Lowest level of a ridge on a quantum well with 500 meV barriers

In this cross-section the outer rectangles reach to infinity. The inner column is 8 nm wide, and the inner rows, from the top, 3 and 6 nm high.

  1    2    3
  4   [5]   6
 [7]  [8]  [9]
 10   11   12

Brackets mark the well material, with V = 0 and effective mass m = 0.04. Elsewhere V = 500 meV and m = 0.08. Bound the lowest level E of −∇·c∇ + V in the plane, where c = (38.1/m) meV·nm², and its binding energy below the continuum of the quantum wells. Then bound the probabilities of some well-occupied rectangles.

Bounds, including those on the binding energy and probabilities, are rounded outwards (lower ones down, upper ones up). Gaps, binding energies and the probabilities' ranges come from the printed bounds.

In meV and nm, c = 952.5 in the well and 476.3 outside. Motion along any one column or row costs at least that line's one-dimensional lowest level ε.

line | well widths | ε ≥
column 1, 4, 7, 10 | 6 nm | 97.8
column 2, 5, 8, 11 | 9 nm | 57
column 3, 6, 9, 12 | 6 nm | 97.8
row 1, 2, 3 | no well | 500
row 4, 5, 6 | 8 nm | 67.1
row 7, 8, 9 | unbounded | 0
row 10, 11, 12 | no well | 500

The outermost lines put the continuum's edge between 97.868 and 97.869. With ε as the potential along the other axis, and the smaller c throughout, the adiabatic bound is E ≥ 76.4 by columns and 51.3 by rows. Hard walls around a 6 nm strip give E ≤ 952.5×π²/36 ≤ 261.2, too high to show binding.

Hersch's method gives each shared border its own number p, and adds p∫ψ² over that border to the energy on one side and −p∫ψ² on the other, which changes nothing in total. Each rectangle then separates into intervals with these Robin coefficients at their ends (c∂ψ/∂n + pψ = 0), and E is at least the lowest rectangle's level. The table gives each interval's two coefficients and its ground state, with rounded constants and coordinates measured within the rectangle, and adds up the exact levels, each rounded down.

rectangle | x ends: ground state | y ends: ground state | level ≥
1 | (open, −350): exp(0.735x) | (−270, open): exp(−0.567y) | 500 − 257.3 − 153.1 = 89.6
2 | (350, 350): sin(0.297x + 0.38) | (−460, open): exp(−0.966y) | 500 + 41.9 − 444.4 = 97.5
3 | (−350, open): exp(−0.735x) | (−270, open): exp(−0.567y) | 500 − 257.3 − 153.1 = 89.6
4 | (open, −230): exp(0.483x) | (−380, 270): cosh(0.800(3−y) + 0.88) | 500 − 111.1 − 305.0 = 83.9
5 | (230, 230): cos(0.212x − 0.85) | (−120, 460): sin(0.206(3−y) + 0.40) | 42.9 + 40.5 = 83.4
6 | (−230, open): exp(−0.483x) | (−380, 270): cosh(0.800(3−y) + 0.88) | 500 − 111.1 − 305.0 = 83.9
7 | (open, −100): exp(0.105x) | (440, 380): cos(0.313y − 0.97) | −10.5 + 93.5 = 83.0
8 | (100, 100): cos(0.152x − 0.61) | (450, 120): sin(0.256y + 0.50) | 21.8 + 62.1 = 83.9
9 | (−100, open): exp(−0.105x) | (440, 380): cos(0.313y − 0.97) | −10.5 + 93.5 = 83.0
10 | (open, −40): exp(0.0840x) | (open, −440): exp(0.924y) | 500 − 3.4 − 406.6 = 90.0
11 | (40, 40): cos(0.137x − 0.55) | (open, −450): exp(0.945y) | 500 + 8.9 − 425.2 = 83.7
12 | (−40, open): exp(−0.0840x) | (open, −440): exp(0.924y) | 500 − 3.4 − 406.6 = 90.0

Hence E ≥ 83.0, set by rectangles 7 and 9. Subdividing tightens this. Each row below uses the optimal p on its grid for the lower bound, and Rayleigh–Ritz with piecewise biquadratic functions for the upper one. Those end in exponential tails.

parts per inner side | per open side | numbers p | lower | upper | gap/binding | time
1 | 1 | 17 | 83.77 | 89.96 | 53% | 7 ms
2 | 2 | 82 | 85.45 | 86.48 | 8.8% | 20 ms
4 | 4 | 356 | 85.89 | 86.17 | 2.4% | 40 ms
8 | 8 | 1480 | 86.048 | 86.113 | 0.55% | 0.2 s
16 | 17 | 6484 | 86.090 | 86.108 | 0.15% | 1.3 s

It binds by 11.760 to 11.779 meV (the table divides by the first), where the adiabatic bound allows 21.5 and the certificate 14.9.

Add a potential ±v where the ground state has probability P. As a trial state it gives E(±v) ≤ E ± vP, so with E ≤ 86.108, Hersch's lower bounds on E(+v) and E(−v) confine P.

place | v | E(+v) ≥ | E(−v) ≥ | proved range of P | best trial state
8 | 5 | 88.209 | 83.770 | 42.0% to 46.8% | 44.4%
7 | 2 | 86.412 | 85.652 | 15.2% to 22.8% | 19.0%
5 | 5 | 86.636 | 85.435 | 10.5% to 13.5% | 12.0%
the barrier | 5 | 86.330 | 85.762 | 4.4% to 7.0% | 5.7%